Uncertainty principles compared for a cubic-plus-quartic potential in three dimensions

A particle in three dimensions has H = −∇² + V with V = 9r⁴ + r³/2 (ħ²/2m = 1). E₀ is its lowest energy. Find which inequalities for the kinetic energy T bound E₀, and how well.

Bounds are rounded outwards (lower ones down, upper ones up). Gaps and percentages come from the rounded numbers as printed.

The ground state has no node, so work among radial states. Here ∇²ψ = ψ″ + 2ψ′/r, with weight r².

The radial field r^q has divergence (q + 2)r^(q − 1), so Cauchy–Schwarz gives 4T⟨r^(2q)⟩ ≥ (q + 2)²⟨r^(q − 1)⟩². The power means ⟨r^k⟩^(1/k) grow with k.

Hardy, q = −1. T ≥ (1/4)⟨1/r²⟩, so H ≥ U = 9r⁴ + r³/2 + 1/(4r²), and
  r²(U − 3/2) = 9r⁶ + r⁵/2 − 3r²/2 + 1/4 = r(r − 1/2)²(9r³ + 19r²/2 + 29r/4 + 39/8) + (25/16)(r − 2/5)² + r/32 ≥ 0
gives E₀ ≥ 3/2 = 1.5.

Coulomb, q = 0. With s = 1/⟨1/r⟩, T ≥ 1/s², while ⟨r⁴⟩ ≥ s⁴ and ⟨r³⟩ ≥ s³. So ⟨H⟩ ≥ F = 9s⁴ + s³/2 + 1/s², and
  s²(F − 4) = 9s⁶ + s⁵/2 − 4s² + 1 = s(s − 5/8)²(9s³ + 47s²/4 + 715s/64 + 75/8) + (13741/4096)(s − 7500/13741)² + 2071/3517696 ≥ 0
gives E₀ ≥ 4.

Heisenberg, q = 1. With s = √⟨r²⟩, T ≥ 9/(4s²), while ⟨r⁴⟩ ≥ s⁴ and ⟨r³⟩ ≥ s³. So ⟨H⟩ ≥ F = 9s⁴ + s³/2 + 9/(4s²), and
  s²(F − 55/8) = 9s⁶ + s⁵/2 − 55s²/8 + 9/4 = (s − 7/10)²(9s⁴ + 131s³/10 + 1393s²/100 + 13083s/1000 + 225/49) + 2319s²/98000 + 12531s/700000 ≥ 0
gives E₀ ≥ 55/8 > 6.87.

Upper bound. The mean energy of any trial state is at least E₀. The state ψ = e^(−a²r²/2) has ⟨rⁿ⁺²⟩/⟨rⁿ⟩ = (n + 3)/(2a²) and ⟨r⟩ = 2/(√π·a), and kinetic energy 3a²/2. So ⟨H⟩ = 3a²/2 + 135/(4a⁴) + 2/(√π·a³), which has a minimum near a = 1.90, and a = 15/8 gives E₀ ≤ 675/128 + 1024/375 + 1024/(3375√π) < 8.18.

So 6.87 ≤ E₀ ≤ 8.18, a gap of 16% of the zero-point energy. Numerically (uncertified) E₀ ≈ 8.072. On the same scale the lower bounds 1.50, 4.00 and 6.87 miss it by 81%, 50% and 15%, and the upper by 1.3%.